Low levels of a sum of two powers, bounded by tangent power laws

In the continuum in three dimensions, H = −∇² + V(r) (ħ = 1, mass ½), with V(r) = r² + 0.2r^(3/2). A level (n,ℓ) has n radial nodes and angular momentum ℓ. Bound (0,0), (0,1), (1,0), (0,2), (0,3), (2,0), (1,2), (2,1) and (1,3), with errors relative to each level's kinetic energy.

Bounds are rounded outwards (lower ones down, upper ones up). Errors and gaps come from the printed numbers.

Here V′ = 0.3√r + 2r is positive, and V″ = 0.15/√r + 2. If V is a convex function of h(r), each tangent c + a h lies below V and bounds every level from below, by min–max. Concavity gives upper bounds. Any contact radius t is valid. The tables round the best t, and give the tangent's a and c, the level in the potential a h, and the bound that results. Errors are measured from the middle of the node count's intervals, in the last table.

For h = −1/r, rV″ + 2V′ = 0.75√r + 6r is positive, so V is convex in h. Then a = 0.3t^(5/2) + 2t³ and c = 0.5t^(3/2) + 3t². The Coulomb levels give E ≥ c − 0.25a²/N², with N = n + ℓ + 1. This is best where t³V′ = 0.3t^(7/2) + 2t⁴ equals 2N².
level | N | t | a | c | level of a h | lower | error
(0,0) | 1 | 0.97 | 2.103 | 3.300 | −1.106 | 2.19 | 67%
(0,1) | 2 | 1.37 | 5.802 | 6.432 | −2.104 | 4.32 | 40%
(1,0) | 2 | 1.37 | 5.802 | 6.432 | −2.104 | 4.32 | 86%
(0,2) | 3 | 1.69 | 10.7675 | 9.667 | −3.221 | 6.44 | 29%
(0,3) | 4 | 1.95 | 16.423 | 12.769 | −4.214 | 8.55 | 22%
(2,0) | 3 | 1.69 | 10.7675 | 9.667 | −3.221 | 6.44 | 91%
(1,2) | 4 | 1.95 | 16.423 | 12.769 | −4.214 | 8.55 | 54%
(2,1) | 4 | 1.95 | 16.423 | 12.769 | −4.214 | 8.55 | 77%
(1,3) | 5 | 2.2 | 23.45 | 16.152 | −5.499 | 10.65 | 46%

For h = r², rV″ − V′ = −0.15√r is negative, so V is concave in h. Then a = 0.15/√t + 1 and c = 0.05t^(3/2). The oscillator gives E ≤ c + M√a, with M = 4n + 2ℓ + 3. This is best where t³V′ = 0.3t^(7/2) + 2t⁴ equals 0.5M².
level | M | t | a | c | level of a h | upper | error
(0,0) | 3 | 1.19 | 1.1375 | 0.0649 | 3.1996 | 3.265 | 0.95%
(0,1) | 5 | 1.54 | 1.1209 | 0.0956 | 5.2936 | 5.390 | 0.55%
(1,0) | 7 | 1.82 | 1.1112 | 0.1228 | 7.3789 | 7.502 | 0.85%
(0,2) | 7 | 1.82 | 1.1112 | 0.1228 | 7.3789 | 7.502 | 0.35%
(0,3) | 9 | 2.1 | 1.1035 | 0.1522 | 9.4543 | 9.607 | 0.27%
(2,0) | 11 | 2.3 | 1.09891 | 0.1744 | 11.5312 | 11.706 | 0.78%
(1,2) | 11 | 2.3 | 1.09891 | 0.1744 | 11.5312 | 11.706 | 0.56%
(2,1) | 13 | 2.5 | 1.09487 | 0.1976 | 13.6027 | 13.801 | 0.69%
(1,3) | 13 | 2.5 | 1.09487 | 0.1976 | 13.6027 | 13.801 | 0.47%

For h = r^(3/2), rV″ − V′/2 = r is positive, so V is convex in h. Then a = 0.2 + 4√t/3 and c = −t²/3. By scaling, E ≥ c + ε a^(4/7), where ε is a node-count bound for −∇² + r^(3/2).
level | ε | t | a | c | level of a h | lower | error
(0,0) | 2.708 | 1.16 | 1.636 | −0.449 | 3.588 | 3.13 | 7.5%
(0,1) | 4.2508 | 1.52 | 1.8438 | −0.7701 | 6.0299 | 5.25 | 4.8%
(1,0) | 5.5856 | 1.78 | 1.979 | −1.056 | 8.250 | 7.19 | 7.6%
(0,2) | 5.7051 | 1.81 | 1.994 | −1.092 | 8.463 | 7.37 | 3.2%
(0,3) | 7.1 | 2.1 | 2.1322 | −1.470 | 10.944 | 9.47 | 2.6%
(2,0) | 8.2268 | 2.2 | 2.1777 | −1.613 | 12.834 | 11.22 | 7.7%
(1,2) | 8.3107 | 2.3 | 2.2221 | −1.763 | 13.116 | 11.35 | 5.6%
(2,1) | 9.5209 | 2.4 | 2.2656 | −1.920 | 15.193 | 13.27 | 7.1%
(1,3) | 9.6236 | 2.5 | 2.3082 | −2.083 | 15.521 | 13.43 | 5.0%

A validated node count gives the true levels. They are shown with the gap between the best bounds above and the uncertified kinetic energy and mean radius:
level | E between | envelope gap | ⟨T⟩ | ⟨r⟩
(0,0) | 3.2498 and 3.2499 | 8.5% | 1.59 | 1.09
(0,1) | 5.3755 and 5.3756 | 5.3% | 2.64 | 1.46
(1,0) | 7.4705 and 7.4706 | 8.5% | 3.68 | 1.65
(0,2) | 7.4889 and 7.4890 | 3.6% | 3.68 | 1.76
(0,3) | 9.5943 and 9.5944 | 2.9% | 4.72 | 2.01
(2,0) | 11.6613 and 11.6614 | 8.5% | 5.75 | 2.07
(1,2) | 11.6739 and 11.6740 | 6.2% | 5.75 | 2.14
(2,1) | 13.7542 and 13.7543 | 7.8% | 6.78 | 2.28
(1,3) | 13.7692 and 13.7693 | 5.5% | 6.79 | 2.36

Of the eight steps between these levels in order of energy, the envelopes prove (0,0) < (0,1), (0,1) < (1,0), (0,2) < (0,3), (0,3) < (2,0) and (1,2) < (2,1). Convexity in −1/r itself (Baumgartner–Grosse–Martin) puts (1,0) above (0,1), (1,2) above (0,3) and (2,1) above (1,2), in fact by 2.1, 2.1 and 2.1. Concavity in r² puts (1,0) below (0,2), (2,0) below (1,2) and (2,1) below (1,3), in fact by 0.018, 0.013 and 0.015.